Foreseeing from small pieces where a 2-RDM bound needs help: 6 electrons in 6 orbitals of azete with its C1–C4 bond stretched to 1.90 Å

Azete (C₃H₃N, SMILES C1=CN=C1, with its heavy atoms numbered from the left), with its C1–C4 bond stretched from 1.53 to 1.90 Å. Bond lengths in Å: C1–C2 1.33; C2–H6 1.08. We keep 6 electrons in 6 localized RHF/6-31G* orbitals, and freeze the other 22. Filled in the mean field: 1 = σ(C2–H6), 2 = σ(C1–C4), 3 = π(C1–C2). Empty: 4 = π*(C1–C2), 5 = σ*(C1–C4), 6 = σ*(C2–H6).

H = Σ h_pq E_pq + ½ Σ (pq|rs)(E_pq E_rs − δ_qr E_ps), where E_pq = a_p†a_q + b_p†b_q, and a and b annihilate up and down electrons. Our bounds are for this finite model, defined by these rounded integrals, with h_pq = h_qp, (pq|rs) = (qp|rs) = (rs|pq) and all others zero. Repulsion integrals under 5 were replaced by their mean field. All energies are in millihartree.
h11 = −2602, h22 = −2212, h33 = −2260, h44 = −2025, h55 = −1768, h66 = −1662, h12 = 62, h15 = 1, h16 = −227, h25 = −187, h26 = 17, h34 = 94, h56 = 16
(11|11) = 708, (11|22) = 226, (11|33) = 366, (11|44) = 405, (11|55) = 231, (11|66) = 655, (22|22) = 554, (22|33) = 352, (22|44) = 356, (22|55) = 529, (22|66) = 233, (33|33) = 464, (33|44) = 468, (33|55) = 362, (33|66) = 363, (44|44) = 499, (44|55) = 370, (44|66) = 400, (55|55) = 549, (55|66) = 236, (66|66) = 660
(13|13) = 18, (14|14) = 30, (16|16) = 158, (23|23) = 12, (24|24) = 14, (25|25) = 156, (26|26) = 6, (34|34) = 138, (35|35) = 11, (36|36) = 11, (45|45) = 13, (46|46) = 20
(11|12) = 20, (11|15) = 18, (11|16) = 17, (11|25) = 26, (11|26) = −29, (11|34) = −120, (11|56) = 8, (22|12) = −19, (22|15) = −10, (22|16) = 36, (22|25) = −5, (22|26) = 29, (22|34) = 68, (33|12) = −11, (33|16) = 75, (33|25) = 76, (33|56) = 9, (44|12) = −9, (44|16) = 91, (44|25) = 82, (44|34) = −10, (44|56) = 12, (55|12) = −18, (55|15) = −10, (55|16) = 37, (55|26) = 28, (55|34) = 76, (66|12) = 17, (66|15) = 16, (66|25) = 24, (66|26) = −29, (66|34) = −115, (66|56) = 7
(12|16) = −12, (12|34) = −7, (13|14) = −22, (13|36) = 12, (13|46) = −16, (14|36) = −15, (14|46) = 22, (15|25) = −6, (15|34) = −9, (16|25) = 5, (16|26) = 9, (16|34) = −39, (16|56) = 7, (23|24) = 12, (23|35) = 11, (23|45) = 11, (24|35) = 11, (24|45) = 13, (25|34) = 49, (25|56) = 18, (26|34) = 13, (35|45) = 11, (36|46) = −14

We want to raise a lower bound on the energy E of the lowest singlet. In a large molecule, trying every condition would be too slow. Can small pieces of it, as in the method of increments, tell us which to add? The variational 2-RDM (two-electron reduced density matrix) lower bound, or bootstrap, is a semidefinite program. Its unknowns are the one- and two-body moments (expectation values), and it minimizes ⟨H⟩ under conditions that the true state meets. The moments that it finds, the minimizer, need not be those of any state. They can be taken real, and averaged over spin rotations and the changes of orbitals' signs that leave H unchanged. We start with the sum rules ⟨N⟩ = 6, ⟨E_pq N⟩ = 6⟨E_pq⟩ and ⟨S²⟩ = 0, and with ⟨O†O⟩ ≥ 0 for every O that removes two electrons (the P condition), adds two (Q) or moves one (G). At each step we try several further conditions, and keep the cheapest that gains at least nine tenths as much as the best.

For orbital 1, say, α1 = a1†a1, β1 = b1†b1, α1′ = 1 − α1, n1 = E11, m1 = 2 − n1, S1 is its spin, and z1, s1 and d1 project on zero, single and double occupation. A configuration lists the number of electrons in each orbital. The upper bound comes from a trial state, here the lowest singlet eigenvector, at −8780.456. Its main configurations, with their weights rounded down, are 222000 92.6%, 220200 3.5%, 202020 2.2%, 022002 0.66%, 211110 0.46%, 121101 0.19%. Numbers are computed in floating point unless they are called proved. Proved bounds are rounded outwards. Unproved energies and gains can be off by 1 in their last digit, as we round them so that they add up. Working uses the printed numbers, an expectation value given without working uses the unrounded moments, and a 0 may be a small number rounded.

We group each empty orbital with the filled one with which it has the largest exchange integral (pq|pq), which gives {1,6}, {2,5} and {3,4}. A piece is a few of these groups, with the other orbitals frozen at their mean-field occupations. P, Q and G are exact for two electrons or two holes, so the error starts with pairs of groups. We compare them with the lowest singlet of each such piece that has two to four empty orbitals.
piece | filled orbitals | largest integral that excites both | gap
{1,2,5,6} | σ(C2–H6) and σ(C1–C4) | (16|26) = 9 | 0.043
{1,3,4,6} | σ(C2–H6) and π(C1–C2) | (16|34) = −39 | 1.810
{2,3,4,5} | σ(C1–C4) and π(C1–C2) | (25|34) = 49 | 2.015
If these errors simply added, the whole bound's would be 3.868.

Step 1. P, Q and G give −8786.339, which leaves a gap of 5.883. We show a few of the moments, rounded, in units of 10⁻⁴. We mostly pick ones that differ a lot from the trial state's, or that a test below depends on.
moment | meaning | trial state | minimizer
z1 | σ(C2–H6) empty | 74 | 94
m3n5 | holes in π(C1–C2) times electrons in σ*(C1–C4) | 95 | 253
n4n5 | electrons in π*(C1–C2) times electrons in σ*(C1–C4) | 93 | 252
S1·S4 | spin correlation of σ(C2–H6) and π*(C1–C2) | 3 | 14
S1·S5 | spin correlation of σ(C2–H6) and σ*(C1–C4) | −1 | −10
E61² | a pair from σ(C2–H6) to σ*(C2–H6) | −1678 | −1816
E42E53 | electrons from σ(C1–C4) to π*(C1–C2) and from π(C1–C2) to σ*(C1–C4) | −255 | −579
Against the trial state, the minimizer changes the terms of H that move no electrons by +6.95. Among the others, it saves most on moving two electrons from σ(C1–C4) and π(C1–C2) to π*(C1–C2) and σ*(C1–C4) (−2.40), then a pair from σ(C2–H6) to σ*(C2–H6) (−2.17), then two electrons from σ(C1–C4) and π(C1–C2) to π*(C1–C2) and σ*(C2–H6) (−1.89).
With K = n4 + n5 + n6 electrons excited, ⟨K(K − 1)⟩/⟨K⟩ would be 1 for double excitations alone. It is 1.09 in the trial state and 1.55 in the minimizer, whose excitations come in larger bunches.

To find the numbered tests, we scan thousands of simple inequalities at the minimizer, and pick a few that it breaks, favouring short ones with a large estimated gain.

(1) The spin of σ(C2–H6) can't pair fully with π(C1–C2), σ*(C1–C4) and σ*(C2–H6) at once. They have spin j ≤ 3/2, and its product with a spin ½ is at least −(j + 1)/2. So S1·(S3 + S5 + S6) ≥ −(5/4) s1.
⟨(5/4) s1 + S1·S3 + S1·S5 + S1·S6⟩ = (5/4)(9) + (−15) + (−10) + (−5) = −18.75, which is impossible. The trial state gives 9.

(2) The spin of π*(C1–C2) can couple to σ(C2–H6) only while that holds one electron, and S1·S4 is −¾ in a singlet and ¼ in a triplet. So S1·S4 ≤ ¼ s1.
⟨¼ s1 − S1·S4⟩ = ¼(9) − 14 = −11.75, which is impossible. The trial state gives 2.7.

Erdahl's T1 condition is ⟨O†O + OO†⟩ ≥ 0 for any sum O of products of three annihilators. The three-body terms cancel. T2 is like T1, but for products of a creator followed by two annihilators. Braces limit O to some orbitals. Doublet or quartet limits O to that spin. We can ask that a few orbitals have a positive reduced density matrix, with only the electron numbers and spins that the other orbitals can complete. Its higher moments are new unknowns, shared with any other condition on those orbitals.
A condition's cost is its number of Lagrange multipliers: one for an equation or inequality, and r(r + 1)/2 for each spin block with r rows, which makes 2034 for P, Q and G. Its gain is the rise in the bound when we add it and solve again. Its gain in its piece is defined in the same way, for the piece made of its own orbitals, with the conditions kept so far that lie there.
condition | cost | gain in its piece | gain
T1 on {1,3,4,6} | 220 | 1.769 | 2.023
quartet T2 on {1,2,5,6} | 300 | 0.043 | 1.097
quartet T2 on {1,3,4,6} | 300 | 1.769 | 2.002
quartet T2 on {2,3,4,5} | 300 | 1.793 | 1.694
density matrix of {1,2,5,6} | 860 | 0.043 | 2.210
density matrix of {2,3,4,5} | 860 | 2.015 | 1.839
We keep T1 on {1,3,4,6}, and the gap falls to 3.860.

Step 2.
moment | meaning | trial state | minimizer
d5 | σ*(C1–C4) doubly occupied | 243 | 277
m2m3 | holes in σ(C1–C4) times holes in π(C1–C2) | 94 | 245
m2n6 | holes in σ(C1–C4) times electrons in σ*(C2–H6) | 15 | 191
n5n6 | electrons in σ*(C1–C4) times electrons in σ*(C2–H6) | 10 | 187
E42E53 | electrons from σ(C1–C4) to π*(C1–C2) and from π(C1–C2) to σ*(C1–C4) | −255 | −601
⟨K(K − 1)⟩/⟨K⟩ is 1.55, against 1.09 in the trial state.

The negative eigenvalues of the whole T1 matrix, over spin orbitals, add up to −1169 in those units, with most weight on products of the orbitals 245 (16%), 235 (14%), 345 (10%) and 136 (8%). Those of T2 add up to −5793, led by 2†24 (4%), 5†25 (4%), 2†25 (4%) and 2†23 (4%).

(3) X = α4 + α5 − β5 takes integer values, so X(X − 1) ≥ 0.
⟨½X(X − 1)⟩ = ⟨β5 + α4α5 − α4β5 − α5β5⟩ = 289 + 49 − 66 − 277 = −5, which is impossible. The trial state gives 4.6.

(4) This tests the amplitude for moving two electrons from σ(C1–C4) and π*(C1–C2) to π(C1–C2) and σ*(C1–C4) with the T2 operators u = a3†a2a5, v = b4†a5b5 and w = b2†b3a5, writing (u,v) for ⟨u†v + vu†⟩.
(u,u) = ⟨α2α3′α5 + α2′α3α5′⟩ = ⟨α2′ − α2′α3′ − α2′α5 + α3′α5⟩ = 287 − 53 − 286 + 56 = 4
(v,v) = ⟨β4′α5β5 + β4α5′β5′⟩ = ⟨β4 − β4α5 − β4β5 + α5β5⟩ = 426 − 66 − 49 + 277 = 588
(w,w) = ⟨β2′β3α5 + β2β3′α5′⟩ = ⟨β3′ − β2′β3′ + β2′α5 − β3′α5⟩ = 428 − 53 + 277 − 69 = 583
(u,v) = ⟨−a3†b5†b4a2⟩ = 138
(u,w) = ⟨a3†b3†b2a2⟩ = 34
(v,w) = ⟨−b2†b5†b4b3⟩ = 2
For O = 14u − 3v − w, (O,O) = 196(4) + 9(588) + 583 − 84(138) − 28(34) + 6(2) = −5873, which is impossible. The trial state gives 1037.

T2′ extends T2 by letting each of its two squares add its own single annihilators, on any of the same orbitals, to O.
condition | cost | gain in its piece | gain
quartet T2 on {1,2,5,6} | 300 | 0.043 | 0.626
quartet T2 on {2,3,4,5} | 300 | 1.793 | 1.478
density matrix of {1,2,5,6} | 860 | 0.043 | 1.567
density matrix of {2,3,4,5} | 860 | 2.015 | 1.629
T2′ on {1,2,5,6} | 2928 | 0.043 | 1.042
T2′ on {1,3,4,6} | 2928 | 0.041 | 0.111
We keep quartet T2 on {2,3,4,5}, and the gap falls to 2.382.

Step 3.
moment | meaning | trial state | minimizer
d6 | σ*(C2–H6) doubly occupied | 72 | 78
m1m2 | holes in σ(C2–H6) times holes in σ(C1–C4) | 11 | 192
m2n6 | holes in σ(C1–C4) times electrons in σ*(C2–H6) | 15 | 203
E62E34 | electrons from σ(C1–C4) to σ*(C2–H6) and from π*(C1–C2) to π(C1–C2) | 34 | 147
E62E43 | electrons from σ(C1–C4) to σ*(C2–H6) and from π(C1–C2) to π*(C1–C2) | −221 | −818
⟨K(K − 1)⟩/⟨K⟩ is 1.39, against 1.09 in the trial state.

(5) This tests the amplitude for moving two electrons from σ(C1–C4) and π*(C1–C2) to π(C1–C2) and σ*(C2–H6) with the T2 operators u = b6†a4a6, v = b2†a3a6 and w = b5†a4a6.
(u,u) = ⟨α4α6β6′ + α4′α6′β6⟩ = ⟨β6 + α4α6 − α4β6 − α6β6⟩ = 89 + 17 − 27 − 78 = 1
(v,v) = ⟨β2′α3α6 + β2α3′α6′⟩ = ⟨α3′ − β2′α3′ + β2′α6 − α3′α6⟩ = 416 − 42 + 50 − 18 = 406
(w,w) = ⟨α4β5′α6 + α4′β5α6′⟩ = ⟨β5 − α4β5 + α4α6 − β5α6⟩ = 281 − 41 + 17 − 47 = 210
(u,v) = ⟨−a3†b6†b2a4⟩ = −42
(u,w) = ⟨b6†b5 − b6†b5α4 − b6†b5α6⟩ = −28 − 6 − (−4) = −30
(v,w) = ⟨−a3†b5†b2a4⟩ = −46
For O = 9u + v + w, (O,O) = 81(1) + 406 + 210 + 18(−42) + 18(−30) + 2(−46) = −691, which is impossible. The trial state gives 349.

condition | cost | gain in its piece | gain
T1 on {2,3,4,5} | 220 | 0.000 | 0.005
quartet T2 on {1,2,5,6} | 300 | 0.043 | 0.332
quartet T2 on {1,3,4,6} | 300 | 0.000 | 0.019
density matrix of {1,2,5,6} | 860 | 0.043 | 1.106
density matrix of {1,3,4,6} | 860 | 0.041 | 0.380
density matrix of {2,3,4,5} | 860 | 0.222 | 0.151
The last addition has cut the gain of the density matrix of {2,3,4,5} from 1.629 to 0.151. We keep the density matrix of {1,2,5,6}, and the gap falls to 1.276.

Step 4. The unit is now 10⁻⁵.
moment | meaning | trial state | minimizer
n5 | electrons in σ*(C1–C4) | 5339 | 5521
m3n4 | holes in π(C1–C2) times electrons in π*(C1–C2) | 15274 | 15528
S2·S4 | spin correlation of σ(C1–C4) and π*(C1–C2) | 95 | 143
E32² | a pair from σ(C1–C4) to π(C1–C2) | 562 | 935
E52E43 | electrons from σ(C1–C4) to σ*(C1–C4) and from π(C1–C2) to π*(C1–C2) | −10310 | −11478
Against the trial state, the minimizer changes the terms of H that move no electrons by +2.19. Among the others, it saves most on moving two electrons from σ(C1–C4) and π(C1–C2) to π*(C1–C2) and σ*(C1–C4) (−1.17), then two electrons from σ(C2–H6) and π(C1–C2) to π*(C1–C2) and σ*(C2–H6) (−0.47), then two electrons from σ(C1–C4) and π(C1–C2) to π*(C1–C2) and σ*(C2–H6) (−0.36).

The negative eigenvalues of T1 add up to −1430, led by 245 (14%), 136 (10%), 345 (8%) and 235 (7%). Those of T2 add up to −6340, led by 4†34 (8%), 3†34 (6%), 3†25 (5%) and 4†16 (4%).

(6) This tests the amplitude for moving a pair from σ(C2–H6) to π(C1–C2) with the T1 operators u = a3b3a4, v = a1b1a4 and w = a2b2a4.
(u,u) = ⟨α3β3α4 + α3′β3′α4′⟩ = ⟨α4 + α3′β3′ − α3′α4 − β3′α4⟩ = 4092 + 3708 − 3963 − 3801 = 36
(v,v) = ⟨α1β1α4 + α1′β1′α4′⟩ = ⟨α4 + α1′β1′ − α1′α4 − β1′α4⟩ = 4092 + 760 − 113 − 139 = 4600
(w,w) = ⟨α2β2α4 + α2′β2′α4′⟩ = ⟨α4 + α2′β2′ − α2′α4 − β2′α4⟩ = 4092 + 2493 − 168 − 264 = 6153
(u,v) = ⟨a3†b3†b1a1⟩ = 402
(u,w) = ⟨a3†b3†b2a2⟩ = 467
(v,w) = ⟨a2†b2†b1a1⟩ = 37
For O = 19u − 2v − w, (O,O) = 361(36) + 4(4600) + 6153 − 76(402) − 38(467) + 4(37) = −10601, which is impossible. The trial state gives 3130.

condition | cost | gain in its piece | gain
T1 on {1,2,5,6} | 220 | 0.000 | 0.000
quartet T2 on {1,3,4,6} | 300 | 0.000 | 0.000
density matrix of {1,3,4,6} | 860 | 0.041 | 0.409
density matrix of {2,3,4,5} | 860 | 0.222 | 0.374
T2′ on {2,3,4,5} | 2928 | 0.143 | 0.150
The last addition has raised the gain of the density matrix of {2,3,4,5} from 0.151 to 0.374. We keep the density matrix of {1,3,4,6}, and the gap falls to 0.867.

At one of the four steps, a condition with the largest gain in its piece also gained most in the whole. These four additions cost 2240. Leaving out each addition in turn would lose 0.000, 1.118, 1.135 and 0.409. So T1 on {1,3,4,6} could now be dropped. For comparison, P, Q and G would leave 0.819 with all of T1 at a cost of 2695, or 0.148 with all of T2′ at a cost of 30201.

For the conditions that we kept, the Lagrange multipliers write H as a constant plus terms with nonnegative expectation values (a sum-of-squares certificate, too long to print). Rounding them and the trial state, checking in exact arithmetic and rounding the result outwards proves −8781.324 ≤ E ≤ −8780.455.
Evaluating the certificate in the trial state shows where the remaining gap is, rounded so as to add up: 0.037 in P, 0.028 in Q, 0.565 in G, 0.142 in quartet T2 on {2,3,4,5}, 0.053 in the density matrix of {1,2,5,6} and 0.042 in the density matrix of {1,3,4,6}. The other condition has under 0.001.